A ferromagnet with one antiferromagnetic bond on a graph of six sites and ten bonds

For spins ½, Dᵢⱼ = 1/4 − Sᵢ·Sⱼ projects a pair on its singlet. Up to which K is the polarized state, of energy 0, a ground state?
  (a) H = 2D₁₂ + 2D₁₃ + 2D₁₄ + 2D₂₅ + 2D₂₆ + D₃₄ + 2D₃₅ + 2D₄₅ + 2D₄₆ − K·D₃₆
  (b) H = 4D₁₂ + 3D₁₃ + 3D₁₄ + 4D₂₆ + D₃₄ + 3D₃₅ + 3D₃₆ + 3D₄₅ + 3D₄₆ − K·D₂₅
  (c) H = 3D₁₂ + D₁₃ + D₁₄ + 3D₂₅ + 3D₂₆ + D₃₄ + D₃₆ + D₄₅ + D₄₆ − K·D₃₅
  (d) H = D₁₂ + D₁₃ + D₁₄ + D₂₅ + D₂₆ + D₃₄ + D₃₅ + D₃₆ + D₄₆ − K·D₄₅

Bounds are rounded outwards (lower ones down, upper ones up).

(a) By the octopus inequality of Caputo, Liggett and Richthammer, a star of positive couplings obeys Σᵢ JᵢDₖᵢ ≥ Σ JᵢJⱼDᵢⱼ/ΣJ, summed over the pairs of its ends, just as a star of conductances equals a mesh. Remove sites 1, 5, 2 and 4 in turn:
  2D₁₂ + 2D₁₃ + 2D₁₄ ≥ (2/3)D₂₃ + (2/3)D₂₄ + (2/3)D₃₄, making (5/3)D₃₄
  2D₂₅ + 2D₃₅ + 2D₄₅ ≥ (2/3)D₂₃ + (2/3)D₂₄ + (2/3)D₃₄, making (4/3)D₂₃, (4/3)D₂₄ and (7/3)D₃₄
  (4/3)D₂₃ + (4/3)D₂₄ + 2D₂₆ ≥ (8/21)D₃₄ + (4/7)D₃₆ + (4/7)D₄₆, making (19/7)D₃₄ and (18/7)D₄₆
  (19/7)D₃₄ + (18/7)D₄₆ ≥ (342/259)D₃₆, making (70/37)D₃₆
So H ≥ (70/37 − K)D₃₆, whatever the number of flipped spins.

One flipped spin with amplitudes cᵢ has 2⟨ψ|Dᵢⱼ|ψ⟩ = (cᵢ − cⱼ)². Take the network's voltages, in reverse order: c₃ = 37, c₆ = 0,
  c₄ = (19c₃ + 18c₆)/37 = 19
  c₂ = (3c₆ + 2c₃ + 2c₄)/7 = 16
  c₅ = (c₂ + c₃ + c₄)/3 = 24
  c₁ = (c₂ + c₃ + c₄)/3 = 24
Then 2⟨ψ|H|ψ⟩ = 2·8² + 2·13² + 2·5² + 2·8² + 2·16² + 18² + 2·13² + 2·5² + 2·19² − 37²K = 2590 − 1369K. The threshold is exactly K = 70/37 ≈ 1.8919.

Subtracting the mean of c leaves this unchanged, and makes the squared norm 3138 − 120²/6 = 738. At K = 2, then, the ground-state energy is at least 70/37 − 2 = −4/37 ≥ −0.1082 and at most (2590 − 2738)/(2·738) = −37/369 ≤ −0.1002. Numerically (uncertified) it is −0.1004.

(b) Remove sites 1, 6, 3 and 4 in turn:
  4D₁₂ + 3D₁₃ + 3D₁₄ ≥ (6/5)D₂₃ + (6/5)D₂₄ + (9/10)D₃₄, making (19/10)D₃₄
  4D₂₆ + 3D₃₆ + 3D₄₆ ≥ (6/5)D₂₃ + (6/5)D₂₄ + (9/10)D₃₄, making (12/5)D₂₃, (12/5)D₂₄ and (14/5)D₃₄
  (12/5)D₂₃ + (14/5)D₃₄ + 3D₃₅ ≥ (168/205)D₂₄ + (36/41)D₂₅ + (42/41)D₄₅, making (132/41)D₂₄ and (165/41)D₄₅
  (132/41)D₂₄ + (165/41)D₄₅ ≥ (220/123)D₂₅, making (8/3)D₂₅
So H ≥ (8/3 − K)D₂₅.

The voltages are c₂ = 9, c₅ = 0,
  c₄ = (5c₅ + 4c₂)/9 = 4
  c₃ = (14c₄ + 15c₅ + 12c₂)/41 = 4
  c₆ = (4c₂ + 3c₃ + 3c₄)/10 = 6
  c₁ = (4c₂ + 3c₃ + 3c₄)/10 = 6
Then 2⟨ψ|H|ψ⟩ = 4·3² + 3·2² + 3·2² + 4·3² + 3·4² + 3·2² + 3·4² + 3·2² − 9²K = 216 − 81K. The threshold is exactly K = 8/3 ≈ 2.6667.

The squared norm becomes 185 − 29²/6 = 269/6. At K = 3, then, the ground-state energy is at least 8/3 − 3 = −1/3 ≥ −0.3334 and at most (216 − 243)/(2·(269/6)) = −81/269 ≤ −0.3011. Numerically it is −0.302.

(c) Remove sites 1, 6, 2 and 4 in turn:
  3D₁₂ + D₁₃ + D₁₄ ≥ (3/5)D₂₃ + (3/5)D₂₄ + (1/5)D₃₄, making (6/5)D₃₄
  3D₂₆ + D₃₆ + D₄₆ ≥ (3/5)D₂₃ + (3/5)D₂₄ + (1/5)D₃₄, making (6/5)D₂₃, (6/5)D₂₄ and (7/5)D₃₄
  (6/5)D₂₃ + (6/5)D₂₄ + 3D₂₅ ≥ (4/15)D₃₄ + (2/3)D₃₅ + (2/3)D₄₅, making (5/3)D₃₄ and (5/3)D₄₅
  (5/3)D₃₄ + (5/3)D₄₅ ≥ (5/6)D₃₅, making (3/2)D₃₅
So H ≥ (3/2 − K)D₃₅.

The voltages are c₃ = 6, c₅ = 0,
  c₄ = (c₃ + c₅)/2 = 3
  c₂ = (5c₅ + 2c₃ + 2c₄)/9 = 2
  c₆ = (3c₂ + c₃ + c₄)/5 = 3
  c₁ = (3c₂ + c₃ + c₄)/5 = 3
Then 2⟨ψ|H|ψ⟩ = 3·1² + 3² + 3·2² + 3·1² + 3² + 3² + 3² − 6²K = 54 − 36K. The threshold is exactly K = 3/2 = 1.5.

The squared norm becomes 67 − 17²/6 = 113/6. At K = 2, then, the ground-state energy is at least 3/2 − 2 = −1/2 = −0.5 and at most (54 − 72)/(2·(113/6)) = −54/113 ≤ −0.4778. Numerically it is −0.480.

(d) Remove sites 1, 6, 2 and 3 in turn:
  D₁₂ + D₁₃ + D₁₄ ≥ (1/3)D₂₃ + (1/3)D₂₄ + (1/3)D₃₄, making (4/3)D₃₄
  D₂₆ + D₃₆ + D₄₆ ≥ (1/3)D₂₃ + (1/3)D₂₄ + (1/3)D₃₄, making (2/3)D₂₃, (2/3)D₂₄ and (5/3)D₃₄
  (2/3)D₂₃ + (2/3)D₂₄ + D₂₅ ≥ (4/21)D₃₄ + (2/7)D₃₅ + (2/7)D₄₅, making (13/7)D₃₄ and (9/7)D₃₅
  (13/7)D₃₄ + (9/7)D₃₅ ≥ (117/154)D₄₅, making (23/22)D₄₅
So H ≥ (23/22 − K)D₄₅.

The voltages are c₄ = 22, c₅ = 0,
  c₃ = (13c₄ + 9c₅)/22 = 13
  c₂ = (3c₅ + 2c₃ + 2c₄)/7 = 10
  c₆ = (c₂ + c₃ + c₄)/3 = 15
  c₁ = (c₂ + c₃ + c₄)/3 = 15
Then 2⟨ψ|H|ψ⟩ = 5² + 2² + 7² + 10² + 5² + 9² + 13² + 2² + 7² − 22²K = 506 − 484K. The threshold is exactly K = 23/22 ≈ 1.0455.

The squared norm becomes 1203 − 75²/6 = 531/2. At K = 2, then, the ground-state energy is at least 23/22 − 2 = −21/22 ≥ −0.9546 and at most (506 − 968)/(2·(531/2)) = −154/177 ≤ −0.8700. Numerically it is −0.894.